Hydrogen in a quarter ball with a harmonic potential: hypervirial bounds

In atomic units, H = −½∇² − 1/r + 0.0002r² acts in the 3D continuum region r < 10, 0 < φ < π/2, with ψ = 0 at r = 10 and ψ = 0 on the flat part of the boundary. Use moments of the density to locate E, the lowest level with the angular factor sin²θ sin 2φ, and its force on the wall at r = R = 10, meaning −∂E/∂R at fixed potential. Levels are counted within that sector.

Bounds, including intermediate ones, are rounded outwards (lower ones down, upper ones up), and the e at which the search starts is rounded down. Gaps come from the printed numbers.

With r = 10x and e = 200E, u = r × (radial function) obeys −u″ + Qu = eu, where Q = 6/x² − 20/x + 4x². Let ∫u² dx = 1 and w = u′(1)². For g(0) = 0, the commutator with g∂ + ∂g gives ⟨Dg⟩ = g(1)w, where Dg = ½g‴ + 2(e − Q)g′ − Q′g. So
  g = x: w = 2e + 20⟨1/x⟩ − 16⟨x²⟩
  g = x²: w = 4e⟨x⟩ − 12⟨1/x⟩ + 60 − 24⟨x³⟩
  g = x³: w = 6e⟨x²⟩ − 21 + 100⟨x⟩ − 32⟨x⁴⟩
  g = x⁴: w = 8e⟨x³⟩ − 24⟨x⟩ + 140⟨x²⟩ − 40⟨x⁵⟩
  g = x⁵: w = 10e⟨x⁴⟩ − 18⟨x²⟩ + 180⟨x³⟩ − 48⟨x⁶⟩
  g = x⁶: w = 12e⟨x⁵⟩ + 220⟨x⁴⟩ − 56⟨x⁷⟩
  g = x⁷: w = 14e⟨x⁶⟩ + 33⟨x⁴⟩ + 260⟨x⁵⟩ − 64⟨x⁸⟩
  g = x⁸: w = 16e⟨x⁷⟩ + 84⟨x⁵⟩ + 300⟨x⁶⟩ − 72⟨x⁹⟩
If Dg > 0 inside and g(1) ≤ 0, the two sides have opposite signs, so no level has that e. Dg is linear in e, so checking two energies excludes all between. The windows below are placed knowing the levels, from local-energy bounds.

The term 0.0002r² is at least 0. Removing the wall at r = 10 lowers every level, to the Coulomb level n = 2 + 1 = 3, so E ≥ −1²/(2·3²) ≥ −0.05556. The search therefore starts at e = −12.

g = x + x² − 7x³ + 5x⁴ has g(1) = 0 and
  x·Dg = e(2x + 4x² − 42x³ + 40x⁴) + 8 + 207x − 820x² + 684x³ − 24x⁴ + 224x⁵ − 200x⁶.
At e = −12 that is 8 + 183x − 868x² + 1188x³ − 504x⁴ + 224x⁵ − 200x⁶, which stays above 3.1 on 0 < x < 1, coming closest near x = 0.53.
At e = −9 that is 8 + 189x − 856x² + 1062x³ − 384x⁴ + 224x⁵ − 200x⁶, which stays above 0.29 on 0 < x < 1, coming closest near x = 0.55.
This excludes −12 ≤ e ≤ −9.

g = 6x − 60x² + 356x³ − 1007x⁴ + 1381x⁵ − 908x⁶ + 232x⁷ has g(1) = 0 and
  x·Dg = e(12x − 240x² + 2136x³ − 8056x⁴ + 13810x⁵ − 10896x⁶ + 3248x⁷) + 840 − 11076x + 59768x² − 165934x³ + 250020x⁴ − 203496x⁵ + 100600x⁶ − 66288x⁷ + 50848x⁸ − 14848x⁹.
At e = −9 that is 840 − 11184x + 61928x² − 185158x³ + 322524x⁴ − 327786x⁵ + 198664x⁶ − 95520x⁷ + 50848x⁸ − 14848x⁹, which stays above 1.8 on 0 < x < 1, coming closest near x = 0.29.
At e = −2 that is 840 − 11100x + 60248x² − 170206x³ + 266132x⁴ − 231116x⁵ + 122392x⁶ − 72784x⁷ + 50848x⁸ − 14848x⁹, which stays above 0.14 on 0 < x < 1, coming closest near x = 0.53.
This excludes −9 ≤ e ≤ −2.

g = x − 10x² + 158x³ − 1118x⁴ + 3219x⁵ − 4366x⁶ + 2811x⁷ − 695x⁸ has g(1) = 0 and
  x·Dg = e(2x − 40x² + 948x³ − 8944x⁴ + 32190x⁵ − 52392x⁶ + 39354x⁷ − 11120x⁸) + 140 − 3918x + 42632x² − 214478x³ + 579660x⁴ − 872813x⁵ + 717200x⁶ − 363012x⁷ + 244496x⁸ − 179904x⁹ + 50040x¹⁰.
At e = 13 that is 140 − 3892x + 42112x² − 202154x³ + 463388x⁴ − 454343x⁵ + 36104x⁶ + 148590x⁷ + 99936x⁸ − 179904x⁹ + 50040x¹⁰, which stays above 1.2 on 0 < x < 1, coming closest near x = 0.75.
At e = 16 that is 140 − 3886x + 41992x² − 199310x³ + 436556x⁴ − 357773x⁵ − 121072x⁶ + 266652x⁷ + 66576x⁸ − 179904x⁹ + 50040x¹⁰, which stays above 0.95 on 0 < x < 1, coming closest near x = 0.37.
This excludes 13 ≤ e ≤ 16.

Local-energy bounds show that the lowest level is the only one between e = −2 and 13, with the next Δ ≈ 41.9 higher. For each degree of g, linear programs extend chains of excluded windows inwards from those two values until the steps become small, each aimed part of the way to the known level and checked exactly. On what is left, any g with g(1) = 1 puts w between the extremes of Dg.
degree | new windows | e ≥ | e ≤ | gap/Δ | w ≥ | w ≤ | seconds
4 | 0 | −2 | 13 | 0.36 | 27 | 60 | 0.07
6 | 0 | −2 | 13 | 0.36 | 27 | 60 | 0.09
8 | 13 | −0.8 | 5.8 | 0.16 | 30 | 44 | 0.4
10 | 13 | −0.08 | 0.10 | 0.0043 | 31.66 | 32.02 | 0.5
12 | 12 | 0.024 | 0.037 | 3.1e-4 | 31.872 | 31.900 | 0.6
14 | 14 | 0.03013 | 0.03058 | 1.1e-5 | 31.88552 | 31.88646 | 0.8
The best of these give 0.0001506 ≤ E ≤ 0.0001529, and the force w/(2R³) = w/2000 lies between 0.01594276 and 0.01594323.

The eigenfunction has e ≈ 0.03, ⟨1/x⟩ ≈ 1.879, ⟨x⟩ ≈ 0.5796 and ⟨x²⟩ ≈ 0.3593 (uncertified), so the first relation reads w ≈ 0.06 + 37.58 − 5.75 ≈ 31.9.